Raising a lower bound with batches of operators: 7 electrons in 7 orbitals of the propargyl radical with its C2–C3 bond stretched to 2.65 Å

The propargyl radical (C₃H₃, SMILES C#C[CH2], with its heavy atoms numbered from the left), with its C2–C3 bond stretched from 1.35 to 2.65 Å. It lies in the yz plane. Bond lengths in Å: C1–C2 1.22. We keep 7 electrons in 7 localized ROHF/cc-pVDZ orbitals of the doublet, and freeze the other 14. Filled in the mean field: 1 = σ(C2–C3), 2 = πx(C1–C2), 3 = πy(C1–C2). Half filled: 4 = px(C3). Empty: 5 = σ*(C2–C3), 6 = πy*(C1–C2), 7 = πx*(C1–C2).

Let a_p and b_p remove an up and a down electron from orbital p, and E_pq = a_p†a_q + b_p†b_q. Then H = Σ h_pq E_pq + ½ Σ (pq|rs) (E_pq E_rs − δ_qr E_ps) is defined by these rounded integrals, with h_pq = h_qp and (pq|rs) = (qp|rs) = (rs|pq). Any others are set to zero. That can drop small repulsion integrals, apart from their mean field, which we add to h. With that and the rounding, this H is only a model of the active space. Energies are in millihartree.
h11 = −2467, h22 = −2472, h33 = −2472, h44 = −1709, h55 = −2110, h66 = −2201, h77 = −2202, h15 = −324, h24 = 18, h27 = 193, h36 = 192, h47 = 14
(11|11) = 473, (11|22) = 317, (11|33) = 317, (11|44) = 312, (11|55) = 433, (11|66) = 352, (11|77) = 352, (22|22) = 475, (22|33) = 436, (22|44) = 158, (22|55) = 259, (22|66) = 445, (22|77) = 480, (33|33) = 475, (33|44) = 157, (33|55) = 259, (33|66) = 480, (33|77) = 445, (44|44) = 577, (44|55) = 449, (44|66) = 164, (44|77) = 166, (55|55) = 513, (55|66) = 284, (55|77) = 285, (66|66) = 515, (66|77) = 474, (77|77) = 514
(12|12) = 18, (13|13) = 18, (14|14) = 11, (15|15) = 150, (16|16) = 33, (17|17) = 33, (23|23) = 20, (25|25) = 8, (26|26) = 13, (27|27) = 134, (35|35) = 8, (36|36) = 134, (37|37) = 13, (45|45) = 25, (56|56) = 16, (57|57) = 16, (67|67) = 20
(11|15) = 68, (11|24) = 2, (11|27) = −97, (11|36) = −97, (11|47) = 2, (22|15) = 100, (22|24) = −12, (22|27) = 3, (22|36) = 2, (22|47) = −6, (33|15) = 100, (33|24) = −10, (33|27) = 2, (33|36) = 3, (33|47) = −6, (44|15) = −129, (44|24) = 12, (44|27) = −28, (44|36) = −28, (44|47) = 15, (55|15) = −46, (55|24) = 6, (55|27) = −70, (55|36) = −71, (55|47) = 8, (66|15) = 118, (66|24) = −10, (66|27) = −5, (66|36) = −6, (66|47) = −6, (77|15) = 118, (77|24) = −11, (77|27) = −7, (77|36) = −5, (77|47) = −7
(12|14) = 3, (12|17) = −23, (12|25) = 11, (12|45) = −2, (12|57) = −16, (13|16) = −23, (13|35) = 11, (13|56) = −16, (14|17) = −3, (14|45) = −16, (14|57) = −2, (15|24) = −6, (15|27) = −44, (15|36) = −44, (15|47) = −5, (16|35) = −14, (16|56) = 23, (17|25) = −14, (17|45) = 2, (17|57) = 23, (23|67) = 17, (24|27) = −4, (24|36) = −3, (25|57) = −10, (26|37) = 13, (27|36) = 107, (27|47) = −5, (35|56) = −10, (36|47) = −4, (45|57) = 2

E₀ is the lowest energy of this finite-basis H for 7 electrons with total spin 1/2. ⟨H⟩ is linear in the moments γ_pq = ⟨E_pq⟩ and Γ(pq|rs) = ⟨E_pq E_rs⟩ − δ_qr γ_ps, the spin-free one- and two-electron reduced density matrices (RDMs). As H is real, we can take the state to be real, with γ_pq = γ_qp and Γ(pq|rs) = Γ(rs|pq) = Γ(qp|sr). Minimizing ⟨H⟩ over all values of the moments that meet a chosen set of necessary conditions is a semidefinite program, and gives a lower bound (the variational 2-RDM method, or bootstrap).

Our operators are the excitations E_pq, the triplet excitations M_pq = √6 b_p†a_q, the singlet pairs S_pq = b_q a_p + b_p a_q, the triplet pairs T_pq = √6 a_q a_p, the hole pairs S† and T†, and c_p = √2 a_p and c†. The square roots only clear fractions. Averaging a state over all directions of its spin leaves γ and Γ unchanged, so we always do so, for trial states too. Then γ and Γ determine the averages of our operators' products.

The N-representability conditions that we impose are:
- Sum rules, two for the number of electrons and one for the total spin: Σ γ_pp = 7, Σ_r Γ(pq|rr) = 6γ_pq and Σ Γ(pq|qp) = −12.
- Box bounds: 0 ≤ γ_pp ≤ 2, 0 ≤ Γ(pp|qq) ≤ 4, and any other γ is within ±1 and Γ within ±2.
- ⟨A†A⟩ ≥ 0 for each single operator A above.
- The square O†O has ⟨O†O⟩ ≥ 0 for every real combination O of the operators in a chosen basis, so that their moment matrix ⟨A†B⟩ is positive semidefinite. It has a block for each type of operator, and the constant 1 counts as type E. Complete blocks give the P (S, T), Q (S†, T†) and G (E, M) conditions.

This H is small enough to diagonalize, so we do that first. To make a trial state, we take the main kets of the exact lowest state, and optimize and round their amplitudes. This trial state, which we don't normalize, gives an upper bound. In its kets, pq creates the singlet pair a_p†b_q† + a_q†b_p†, pp creates a_p†b_p†, and a lone p creates a_p†.
ψ = 100|11 22 33 4⟩ − 26|22 33 55 4⟩ − 14|11 22 66 4⟩ − 14|11 33 77 4⟩ + 14|14 22 33 5⟩ − 5|11 27 36 4⟩ − 5|12 33 57 4⟩ − 5|13 22 56 4⟩ + 4|11 66 77 4⟩ + 4|22 55 66 4⟩ + 4|33 55 77 4⟩ + 3|11 23 67 4⟩ − 2|14 22 66 5⟩ − 2|14 33 77 5⟩ − 2|22 33 66 4⟩ − 2|22 33 77 4⟩ + 2|27 36 55 4⟩ + |12 57 66 4⟩ + |13 56 77 4⟩ − |14 27 36 5⟩
Its energy is U ≈ −9816.577, and its correlation energy, counted from its first ket, is 120. The orbitals hold 1.83, 1.93, 1.93, 1.00, 0.17, 0.07 and 0.07 electrons. By the gap we mean U minus the lower bound, and by a gain or loss a rise or fall of the lower bound. We also solve with complete blocks beforehand, and use that bound and E₀ to judge our progress and decide when to stop.

We start from the 137 operators that come nearest to annihilating ψ, and add 10 by a quick search that, after each solve, takes the candidate with the highest estimated gain per operator. That gives this basis:
Block E: all but the constant, E11, E41, E42, E43, E52, E53, E54, E61, E62, E64, E71, E72, E73 and E74
Block M: all but M41, M42, M43, M44, M51, M52, M53, M54, M62, M63, M64, M71, M72, M73 and M74
Block S: all but S11, S12, S13, S14, S22, S23, S24, S33 and S34
Block S†: all but S46†, S47†, S55†, S56† and S67†
Block T: all but T12, T13, T14, T23, T24 and T34
Block T†: all but T45†, T46†, T47†, T56†, T57† and T67†
Block c: c5, c6, c7
Block c†: c1†, c2†, c3†
The bound is then −10195.

For a large molecule, one solve for each operator is too slow, so here we add batches of up to 7. A candidate is an operator or small group that would give its block a negative eigenvalue at the minimizer, and its square is that of the lowest eigenvector. In each round we shortlist up to 80 candidates, by cheap estimates that use ψ. Choices are made before rounding, and ties or very near ties are broken arbitrarily. Gains, losses and computed bounds follow from the rounded gaps, so a very small gain or loss shows as zero. Moments, matrix entries, weights and other diagnostics are each rounded from unrounded values, so they can disagree in the last digits, or show as zero when small. Numbers are computed in floating point unless they are called proved. Proved bounds are rounded outwards, and the windows between them come from the printed numbers, as do percentages. By the minimizer we mean the optimal moments, taken near their analytic centre if they aren't unique.

If a square averages to −v at the minimizer, forcing it up to zero should raise the bound by about kv²/2, where k is its stiffness. A new operator often gains more than that, since it allows other squares too. One extra solve gives the stiffness of every square: 1/k = gᵀ(∇²Φ)⁻¹g, where g is the gradient of that average with respect to the independent moments, and Φ = −μ Σ log det is the interior-point solver's barrier, summed over the blocks and scalar inequalities, at the central path's point with μ = gap/200.

Candidates can overlap, if they push the minimizer the same way. With C_ij = g_iᵀ(∇²Φ)⁻¹g_j, the overlap of two is C_ij/√(C_ii C_jj), and a batch's joint estimate is the maximum of w·v − wᵀCw/2 over weights w ≥ 0. We fill batches in several ways: by violation per operator, by estimate per operator, by whatever adds most to the joint estimate per operator, and by estimate within each of the two most promising blocks, if that gives a full batch that is new. To offset the factors √6, we divide the violations in blocks M, T and T† by 3 before comparing them. We then solve again for each batch and keep the best. The gains of single candidates and pairs are shown only for comparison, and the pairs are mostly those with the lowest and highest overlaps.

The dual solution is a certificate: it writes ⟨H⟩ as the bound plus nonnegative terms, such as weighted squares. A term's slack is its value in ψ, so the slacks add up to the gap and show where the bound, or ψ, falls short. In a tight certificate, an operator's square can therefore have a large weight only if the operator nearly annihilates ψ. A certificate's split into squares isn't unique, so squares that we quote in different places can come from different splits.

Round 1. The gap is 378.
The off-diagonal moments that lower the minimizer's energy most, relative to ψ, are γ15 = 0.07 (−0.09 in ψ; coefficient −648 in ⟨H⟩, counting every term with this moment), Γ(27|36) = −0.74 (−0.25 in ψ; coefficient 214 in ⟨H⟩) and Γ(11|27) = 0.34 (0.00 in ψ; coefficient −194 in ⟨H⟩).
The candidates in any of the batches:
add | lowest eigenvector of the enlarged matrix | eigenvalue −v | eigenvector's square in ψ | k | kv²/2 | gain
1 | 0.3 E77 − 0.3 E55 + 0.3 E27 − 0.7 + … | −0.13 | 0.088 | 6100 | 52 | 77
E11 | 0.6 E11 + 0.4 E55 − 0.3 E22 − 0.3 E33 + … | −0.91 | 0.074 | 180 | 75 | 77
E52 | 0.8 E25 + 0.6 E52 − 0.2 E17 − 0.07 E57 + … | −1.5 | 0.64 | 29 | 33 | 19
E53 | 0.6 E53 + 0.6 E35 − 0.5 E16 − 0.05 E56 + … | −2.1 | 0.65 | 30 | 66 | 38
E62 | 0.8 E37 + 0.6 E62 + 0.2 E46 − 0.09 E32 + … | −1.4 | 0.66 | 88 | 86 | 38
E72 | 0.6 E24 − 0.6 E72 − 0.3 E27 − 0.2 E36 + … | −1.2 | 0.60 | 45 | 32 | 87
E73 | 0.8 E26 + 0.6 E73 − 0.07 E23 − 0.05 E76 + … | −1.3 | 0.71 | 140 | 118 | 39
M72 | 0.6 M24 + 0.6 M72 − 0.5 M36 − 0.2 M27 + … | −5.7 | 1.9 | 5.9 | 96 | 68
S11 | 0.7 S47 − 0.6 S11 − 0.3 S55 − 0.05 S77 + … | −3.2 | 1.1 | 6.4 | 33 | 40
S22 | 0.6 S22 + 0.6 S55 − 0.5 S47 + 0.2 S77 + … | −4.3 | 1.4 | 9.4 | 87 | 35
S23 | 0.8 S67 + 0.6 S23 − 0.09 S46 + 0.04 S26 + … | −2.1 | 0.56 | 42 | 93 | 58
S33 | 0.8 S55 + 0.6 S33 + 0.2 S66 + 0.03 S44 + … | −2.8 | 1.3 | 10 | 39 | 16
S47† | 0.7 S47† − 0.5 S11† − 0.5 S22† − 0.2 S77† + … | −5.2 | 0.54 | 6.9 | 93 | 31
S55† | 0.7 S55† + 0.5 S33† + 0.5 S22† + 0.2 S11† + … | −4.8 | 1.3 | 10 | 115 | 64
S56† | 0.8 S13† − 0.5 S56† − 0.2 S16† + 0.1 S35† | −0.89 | 0.41 | 62 | 25 | 19
S67† | 0.8 S23† + 0.6 S67† + 0.04 S26† − 0.03 S34† + … | −2.1 | 0.51 | 110 | 243 | 66
T23 | 0.8 T26 − 0.5 T67 + 0.2 T37 − 0.1 T23 + … | −0.019 | 0.21 | 60 | <1 | 1
Some pairs of them:
one | other | overlap | gain from both
E72 | M72 | 0.72 | 128
E73 | T23 | −0.29 | 40
M72 | S47† | 0.50 | 83
S11 | S47† | 0.74 | 58
The batches:
filled by | candidates | sum of estimates | joint estimate | gain
most violated | S47†; S55†; S22; S11; S33; S23; S67† | 703 | 446 | 172
highest estimates | S67†; E73; S55†; M72; S47†; S23; S22 | 845 | 487 | 164
best joint estimate | S67†; S55†; S47†; E11; S56†; E73; T23 | 669 | 601 | 255
block E only | E73; E62; E11; E53; 1; E52; E72 | 462 | 393 | 277
We keep the constant, E11, E52, E53, E62, E72 and E73. The sum E11 + E55 counts the electrons in σ(C2–C3) and σ*(C2–C3) together, and that number fluctuates much less than its parts: its variance is 0.0027 in ψ, against 0.27 for E11 alone. The new certificate has E11 in the square of E66 + 0.94 E77 + 0.71 E11 + 0.38 E55 − 4.82 + …, with weight 239.

Round 2. The gap is 100.6.
Terms with most slack, taking at most one from each block: the square of E66 + 0.98 E77 + 0.9 E33 − 4.7 + … with weight 232 has 17; the square of S11† + 0.32 S15† + 0.28 S22† + 0.28 S77† + … with weight 31 has 15.
Off the diagonal, the energy is lowered most by Γ(15|15) = −0.85 (−0.46 in ψ; coefficient 150 in ⟨H⟩), γ15 = −0.03 (−0.09 in ψ; coefficient −648 in ⟨H⟩) and Γ(27|36) = −0.39 (−0.25 in ψ; coefficient 214 in ⟨H⟩).
The candidates in any of the batches:
add | eigenvector | −v | in ψ | k | kv²/2 | gain
E41 | 0.8 E17 − 0.6 E41 + 0.2 E45 − 0.06 E52 + … | −1.6 | 0.32 | 71 | 91 | 16.1
E54 | 0.5 E14 − 0.5 E57 − 0.5 E54 − 0.5 E17 + … | −0.20 | 0.14 | 59 | 1.2 | 2.6
E71 | 0.8 E14 − 0.6 E71 − 0.2 E17 + 0.1 E25 + … | −1.2 | 0.65 | 58 | 42 | 16.8
M41 | 0.8 M17 + 0.6 M41 + 0.07 M45 − 0.04 M75 + … | −4.9 | 1.1 | 8.0 | 96 | 11.5
M51 | 0.8 M15 − 0.4 M51 − 0.3 M36 − 0.2 M27 + … | −1.0 | 0.32 | 12 | 6.0 | 13.0
M62 | M37 − 0.2 M62 − 0.07 M67 + 0.05 M46 + … | −0.14 | 0.072 | 71 | 0.7 | 2.1
M63 | 0.7 M36 + 0.6 M27 − 0.3 M15 − 0.3 M63 + … | −0.31 | 0.28 | 23 | 1.1 | 5.2
M71 | 0.8 M14 + 0.6 M71 − 0.1 M17 + 0.06 M25 + … | −4.0 | 1.7 | 9.1 | 73 | 12.7
M72 | 0.6 M27 + 0.6 M36 − 0.4 M24 − 0.3 M72 + … | −0.33 | 0.25 | 19 | 1.0 | 5.3
M73 | M26 − 0.2 M46 − 0.2 M73 + 0.05 M23 + … | −0.16 | 0.085 | 57 | 0.7 | 2.4
S11 | 0.7 S47 − 0.6 S11 − 0.3 S55 − 0.1 S77 + … | −3.0 | 0.85 | 19 | 86 | 33.6
S14 | 0.9 S45 − 0.4 S14 − 0.3 S17 + … | −0.20 | 0.080 | 180 | 3.6 | 3.8
S47† | 0.7 S11† − 0.7 S47† + 0.1 S77† + 0.08 S44† + … | −3.6 | 0.60 | 16 | 104 | 13.3
S55† | 0.9 S11† + 0.4 S55† + 0.2 S77† + 0.1 S66† + … | −0.73 | 0.25 | 46 | 12 | 24.9
S67† | 0.9 S23† + 0.3 S67† − 0.2 S34† − 0.03 S26† + … | −0.22 | 0.086 | 150 | 3.6 | 7.9
Some pairs of them:
one | other | overlap | gain from both
E41 | M41 | 0.86 | 16.1
E41 | M51 | −0.06 | 28.2
E71 | S14 | −0.26 | 21.1
M41 | M71 | 0.96 | 13.2
The batches:
filled by | candidates | sum of estimates | joint estimate | gain
most violated | S47†; S11; M41; E41; M71; E71; S55† | 504 | 115 | 48.0
highest estimates | S47†; M41; S11; E41; M71; E71; S55† | 504 | 115 | 48.0
best joint estimate | S47†; S55†; M41; S67†; E54; S14; E41 | 311.4 | 123 | 52.8
block M only | M41; M71; M51; M63; M72; M62; M73 | 178.5 | 104 | 43.6
We keep E41, E54, M41, S14, S47†, S55† and S67†. To see why E45 and E41 go together, note that E45|14 22 33 5⟩ = E41|11 22 33 4⟩. These kets have amplitudes 14 and 100 in ψ, so they cancel in E45 − 0.14 E41. Its square averages to 0.053 in ψ, against 0.087 for E45 alone. The new certificate has E41 in the square of E45 − 0.56 E25 + 0.53 E17 − 0.45 E41 + …, with weight 7.5, and its cross terms with E41 supply −3.5 of the coefficient −6 of Γ(14|17) in ⟨H⟩.

Round 3. The gap is 47.8.
Terms with most slack: the square of S11† + 0.32 S22† + 0.3 S33† + 0.28 S55† + … with weight 53 has 7; the square of E66 + 0.96 E77 + 0.93 E33 − 4.61 + … with weight 316 has 5; the square of M11 − 0.27 M33 + 0.26 M36 + 0.18 M27 + … with weight 26 has 5.
Off the diagonal, the energy is lowered most by Γ(27|27) = −0.36 (−0.27 in ψ; coefficient 134 in ⟨H⟩), Γ(36|36) = −0.36 (−0.27 in ψ; coefficient 134 in ⟨H⟩) and γ36 = −0.030 (−0.005 in ψ; coefficient 384 in ⟨H⟩).
The candidates in any of the batches:
add | eigenvector | −v | in ψ | k | kv²/2 | gain
E61 | 0.8 E35 − 0.5 E16 − 0.2 E61 + 0.2 E31 + … | −0.10 | 0.069 | 430 | 2.2 | 4.0
E71 | 0.7 E25 − 0.5 E17 − 0.3 E75 − 0.2 E71 + … | −0.079 | 0.073 | 450 | 1.4 | 2.8
M51, M63 | 0.7 M36 − 0.5 M15 + 0.3 M51 + 0.3 M27 + … | −0.43 | 0.17 | 25 | 2.3 | 6.9
M51, M63, M72 | 0.6 M36 − 0.5 M15 + 0.5 M27 + 0.3 M51 + … | −0.56 | 0.13 | 25 | 3.9 | 10.6
S11 | 0.7 S55 + 0.4 S66 + 0.4 S77 + 0.3 S11 + … | −0.25 | 0.048 | 75 | 2.3 | 3.1
S12 | 0.9 S57 − 0.3 S25 + 0.3 S17 − 0.2 S12 + … | −0.033 | 0.048 | 220 | 0.1 | 0.2
S13 | S56 − 0.3 S13 + 0.09 S16 − 0.04 S35 | −0.065 | 0.065 | 150 | 0.3 | 0.4
S22 | 0.9 S77 + 0.3 S66 + 0.2 S15 + 0.2 S22 + … | −0.078 | 0.017 | 140 | 0.4 | 0.6
S24 | 0.9 S44 + 0.3 S55 − 0.2 S15 + 0.2 S24 + … | −0.021 | 0.041 | 120 | <0.1 | 0.1
S33 | 0.9 S66 + 0.3 S77 + 0.3 S15 + 0.2 S33 + … | −0.062 | 0.021 | 140 | 0.3 | 0.5
S34 | 0.7 S26 − 0.7 S37 − 0.1 S46 − 0.04 S34 + … | −0.0010 | 0.040 | 340 | <0.1 | 0.0
S56† | S13† − 0.3 S56† − 0.06 S16† + … | −0.13 | 0.054 | 270 | 2.3 | 3.7
Some pairs of them:
one | other | overlap | gain from both
E71 | M51, M63, M72 | 0.13 | 12.2
M51, M63 | S56† | 0.48 | 8.1
S11 | S12 | −0.16 | 3.8
S13 | S56† | 0.58 | 4.1
The batches:
filled by | candidates | sum of estimates | joint estimate | gain
most violated | S11; S56†; E61; E71; S22; M51, M63 | 10.9 | 8.3 | 15.4
highest estimates | S56†; S11; E61; E71; M51, M63, M72 | 12.1 | 9.2 | 17.2
best joint estimate | S56†; S11; E71; E61; M51, M63, M72 | 12.1 | 9.2 | 17.2
block S only | S11; S22; S13; S33; S12; S24; S34 | 3.4 | 4.0 | 9.0
We keep E61, E71, M51, M63, M72, S11 and S56†. The new certificate has E61 in the square of E16 − 0.74 E35 + 0.42 E56 + 0.16 E61 + …, with weight 30, and its cross terms with E61 supply −7.0 of the coefficient −28 of Γ(16|35) in ⟨H⟩.

Round 4. The gap is 30.6.
The candidates in any of the batches:
add | eigenvector | −v | in ψ | k | kv²/2 | gain
E42 | 0.6 E36 + 0.5 E15 + 0.3 E47 − 0.2 E42 + … | −0.037 | 0.056 | 120 | 0.1 | 0.7
E74 | 0.7 E15 + 0.5 E24 + 0.3 E36 − 0.3 E74 + … | −0.066 | 0.079 | 44 | 0.1 | 0.7
M44 | 0.7 M15 + 0.5 M27 + 0.3 M47 + 0.2 M44 + … | −0.080 | 0.075 | 9.3 | <0.1 | 0.4
M74 | 0.9 M27 + 0.3 M55 + 0.2 M15 + 0.1 M74 + … | −0.028 | 0.050 | 86 | <0.1 | 0.1
S12 | 0.8 S57 + 0.4 S17 + 0.4 S45 − 0.1 S12 + … | −0.025 | 0.043 | 500 | 0.2 | 0.2
S13 | 0.8 S56 + 0.6 S16 − 0.1 S35 − 0.1 S13 | −0.012 | 0.020 | 530 | <0.1 | 0.0
S22 | 0.8 S77 + 0.5 S66 + 0.3 S15 + 0.2 S22 + … | −0.075 | 0.040 | 310 | 0.9 | 1.2
S22, S33 | 0.7 S77 + 0.6 S66 + 0.2 S15 + 0.1 S22 + … | −0.15 | 0.036 | 160 | 1.8 | 2.7
S23 | 0.9 S46 − 0.4 S26 + 0.2 S37 − 0.01 S23 + … | −0.000084 | 0.036 | 190 | <0.1 | 0.0
S24 | 0.5 S47 − 0.5 S55 − 0.4 S44 − 0.2 S24 + … | −0.019 | 0.082 | 35 | <0.1 | 0.0
S33 | 0.7 S66 + 0.5 S77 + 0.3 S15 + 0.2 S33 + … | −0.074 | 0.045 | 280 | 0.8 | 1.1
S34 | 0.9 S46 − 0.4 S26 + 0.2 S37 + 0.003 S34 + … | −0.0000055 | 0.035 | 180 | <0.1 | 0.0
T67† | T23† − 0.08 T67† + 0.07 T34† + 0.05 T37† + … | −0.033 | 0.014 | 830 | 0.5 | 0.5
Some pairs of them:
one | other | overlap | gain from both
E74 | S24 | 0.55 | 0.7
M44 | S34 | −0.14 | 0.4
S23 | S34 | 0.97 | 0.0
S24 | T67† | 0.00 | 0.6
The batches:
filled by | candidates | sum of estimates | joint estimate | gain
most violated | S22; S33; E74; E42; M44; S12; S24 | 2.1 | 1.6 | 6.0
highest estimates | S22, S33; T67†; S12; E74; E42; S13 | 2.7 | 2.4 | 5.3
best joint estimate | S22, S33; T67†; S12; E42; S13; M74 | 2.6 | 2.4 | 4.2
block S only | S22, S33; S12; S13; S24; S23; S34 | 2.0 | 2.0 | 3.3
We keep E42, E74, M44, S12, S22, S24 and S33.

With 28 operators added, the bound is −9841.15 and the gap is 24.57. We stop here, because little is left to gain in this way.

To judge what completing one block would gain, we can add up kv²/2 over the negative eigenvectors that it would have at the last minimizer:
block | lowest eigenvalue | Σ kv²/2 | gain
E | −0.0042 | 0.03 | 0.23
M | −0.054 | 0.36 | 0.49
S | −0.028 | 0.06 | 0.06
S† | −0.000022 | <0.01 | 0.00
T | −0.013 | 0.10 | 0.29
T† | −0.027 | 0.28 | 0.40
Completing every block, which gives all of P, Q and G, would leave a gap of 23.43. Adding the T1 and T2 conditions as well, ⟨O†O + OO†⟩ ≥ 0 for every cubic O, would leave 6.18.

The sum-of-squares certificate for the conditions that we chose, rounded to rational numbers and verified in exact arithmetic, proves E₀ ≥ −9841.16. These are some of its main squares:
weight | operator | slack
380 | E66 + 0.95 E33 + 0.95 E77 − 4.73 + … | 3.9
198 | E36 + 0.55 E27 − 0.28 E11 + 0.3 + … | 2.7
135 | E27 − 0.2 E11 + 0.17 E63 + 0.4 + … | 1.2
23 | E55 + 0.89 E11 − 0.83 E15 − 1.77 + … | 0.5
18 | M36 + 0.95 M27 + 0.38 M11 − 0.19 M63 + … | 1.0
14 | M15 − 0.4 M66 − 0.27 M51 − 0.19 M77 + … | 0.8
The sum E33 + E66 counts the electrons in πy(C1–C2) and πy*(C1–C2) together, and that number fluctuates much less than its parts: its variance is 0.0013 in ψ, against 0.10 for E66 alone.
Note that E27|11 27 36 4⟩ = 2 E63|11 22 33 4⟩ and E27|11 23 67 4⟩ = −E63|11 22 33 4⟩. In ψ, |11 27 36 4⟩, |11 23 67 4⟩ and |11 22 33 4⟩ have amplitudes −5, 3 and 100, so they cancel in E27 + 0.13 E63. Its square averages to 0.043 in ψ, against 0.077 for E27 alone.
The sum E11 + E55 counts the electrons in σ(C2–C3) and σ*(C2–C3) together, and that number fluctuates much less than its parts: its variance is 0.0027 in ψ, against 0.26 for E55 alone.

With the trial state, we have proved −9841.16 ≤ E₀ ≤ −9816.57, a window of 24.59, or 20% of ψ's correlation energy. Our earlier diagonalization gave E₀ ≈ −9819.67, so the lower bound is off by 21.49 and the upper by 3.10.